Bounds on the spin states of a dimer of σ-bonded four-orbital ions with 11 electrons

The cluster has eight orbitals and 11 electrons, with model parameters in eV:
- ions A and B: orbitals σ, a, b and c at ε = 0, with σ raised by 0.3; U = 2, J = 0.3
Each atom has Σ εᵢnᵢ + U Σ nᵢ↑nᵢ↓, plus Kanamori's (U − 5J/2)nᵢnⱼ − 2J Sᵢ·Sⱼ + J(c†ᵢ↑c†ᵢ↓cⱼ↓cⱼ↑ + h.c.) for each pair of its orbitals. The hopping −t Σσ (c†ᵢσ cⱼσ + h.c.) has t = 0.4 for A(σ)–B(σ).

E(S) is this finite model's lowest energy with total spin S, measured from 33.5 eV, the rounded minimum without hopping. Which spin is lowest, and how much of the Hilbert space does a proof need?

Bounds are rounded outwards (lower ones down, upper ones up, after a tiny safety margin that can shift even round values). Differences and percentages come from the printed numbers, and those marked ≤ are rounded up.

Write n(s) for an atom with n electrons and spin s. The atomic multiplets used below are
- A and B: 4(1) at 7.976 and 8.824; 4(0) at 8.576 and 9.424; 5(3/2) at 13.1; 5(1/2) at 13.832, 14, 14.3 and 15.068; 6(1) at 20.4 and 20.7; 6(0) at 21 and 21.3; 7(1/2) at 29.1

Sort the states of spin S into classes by the multiplet on each atom, merging classes that differ by a symmetry of the bond pattern. If a state's parts have lengths xₖ, then ⟨H⟩ ≥ Σ fₖxₖ² − 2Σ τₖₗxₖxₗ, where fₖ is class k's atomic energy and τₖₗ, for l < k, is the norm of the hopping between two classes. So this comparison matrix's lowest eigenvalue bounds E(S) from below. H also conserves the parity of the electron count in each of {A(σ), B(σ)}, A(a), A(b), A(c), B(a), B(b) and B(c), so each parity sector can have its own matrix, and E(S) is at least the least of their bounds. Numerically a lowest state lies in (even, odd, odd, even, odd, even, even) for S = 1/2, (even, odd, odd, even, even, odd, even) for S = 3/2 and (odd, odd, odd, even, odd, even, odd) for S = 5/2. There the matrix has 13 classes for S = 1/2, eight classes for S = 3/2 and one class for S = 5/2. Hopping within a class lowers f by the amount shown.

class | A B | f | τ to earlier rows, S = 1/2 | τ to earlier rows, S = 3/2 | τ to earlier rows, S = 5/2 | x² at the bound, S = 1/2 | true weight
1 | 6(1) 5(3/2) | 0 | – | – | no such state | 0.849 | 0.857
2 | 6(1) 5(3/2) | 0.3 | no such state | no such state | 0.400 within | – | –
3 | 6(0) 5(3/2) | 0.6 | no such state | – | no such state | – | –
4 | 6(1) 5(1/2) | 0.9 | – | – | no such state | 0.008 | 0.004
5 | 6(1) 5(1/2) | 1.032 | 0.429 to 1, 0.152 to 4 | 0.339 to 1, 0.263 to 3, 0.304 to 4 | no such state | 0.116 | 0.115
6 | 6(0) 5(1/2) | 1.5 | 0.263 to 5 | no such state | no such state | 0.007 | 0.006
7 | 6(1) 5(1/2) | 1.5 | – | – | no such state | <10⁻⁵ | <10⁻⁵
8 | 6(0) 5(1/2) | 1.632 | 0.455 to 4, 0.263 to 6 | no such state | no such state | 0.001 | <10⁻⁵
9 | 6(0) 5(1/2) | 2.1 | – | no such state | no such state | <10⁻⁵ | <10⁻⁵
10 | 6(1) 5(1/2) | 2.268 | 0.170 to 1, 0.0603 to 4, 0.104 to 6 | 0.135 to 1, 0.104 to 3, 0.121 to 4 | no such state | 0.005 | 0.005
11 | 6(0) 5(1/2) | 2.868 | 0.181 to 4, 0.104 to 6 | no such state | no such state | 0.00006 | <10⁻⁵
12 | 7(1/2) 4(1) | 3.576 | 0.427 to 1, 0.151 to 4, 0.261 to 6 | 0.337 to 1, 0.261 to 3, 0.302 to 4 | no such state | 0.013 | 0.012
13 | 7(1/2) 4(0) | 4.176 | 0.453 to 4, 0.261 to 6 | no such state | no such state | 0.0002 | <10⁻⁵
14 | 7(1/2) 4(1) | 4.424 | 0.177 to 1, 0.0625 to 4, 0.108 to 6 | 0.140 to 1, 0.108 to 3, 0.125 to 4 | no such state | 0.001 | 0.001
15 | 7(1/2) 4(0) | 5.024 | 0.187 to 4, 0.108 to 6 | no such state | no such state | 0.00002 | <10⁻⁵

With their entries unrounded, the matrices' lowest eigenvalues are at least −0.2310, −0.1740 and −0.1001. Next, keep all states below a cut in f. Alone they give an upper bound. Keeping their coupling to the rest, whose own block is replaced by floors from its comparison matrix, gives a lower bound. For S = 1/2 the cuts keep 114, 670 and 962 of 1008 states. The last row is a verified diagonalization, and the others took 5.2 s in all.

method | E(1/2) | E(3/2) | E(5/2)
classes by charge alone | ≥ −0.266 | ≥ −0.261 | ≥ −0.168
classes by multiplet | ≥ −0.231 | ≥ −0.174 | ≥ −0.101
classes by multiplet and parity | ≥ −0.231 | ≥ −0.174 | ≥ −0.101
cut at 1 eV | [−0.231, 0.001] | [−0.174, 0.001] | [−0.101, −0.099]
cut at 3 eV | [−0.229, −0.174] | [−0.174, −0.128] | [−0.101, −0.099]
cut at 6 eV | [−0.229, −0.228] | [−0.174, −0.173] | [−0.101, −0.099]
all states | [−0.2284, −0.2283] | [−0.1740, −0.1739] | [−0.1001, −0.0999]

For S = 1/2 the multiplet bound in the sector shown misses the last row's upper end by 0.0027 eV, or 1.2% of |E(1/2)|, which measures the gain from hopping. Making the true state's couplings between classes all negative changes nothing, so the slack comes from its parts not attaining the norms and floors. The ground state is a doublet, and the quartet is 54.3 to 54.5 meV higher. Given its upper bound, the rows down to classes by multiplet already exclude the other spins shown. Successive intervals from S = 1/2 are in the ratio 1 : 1.36, where a Heisenberg coupling gives 1 : 5/3 and pure double exchange gives equal ones.

With every hopping scaled, the bound by multiplet and parity and a numerical eigenvector give these brackets.

factor | E(1/2) | E(3/2) | E(5/2) | width/|E(1/2)|
0.25 | [−0.01550, −0.01549] | [−0.00985, −0.00984] | [−0.00001, 0.00001] | ≤0.07%
0.5 | [−0.06096, −0.06089] | [−0.04053, −0.04052] | [−0.00001, 0.00001] | 0.11%
1.5 | [−0.488, −0.470] | [−0.40103, −0.40102] | [−0.30001, −0.29999] | 3.8%
2 | [−0.811, −0.759] | [−0.69076, −0.69075] | [−0.50001, −0.49999] | 6.9%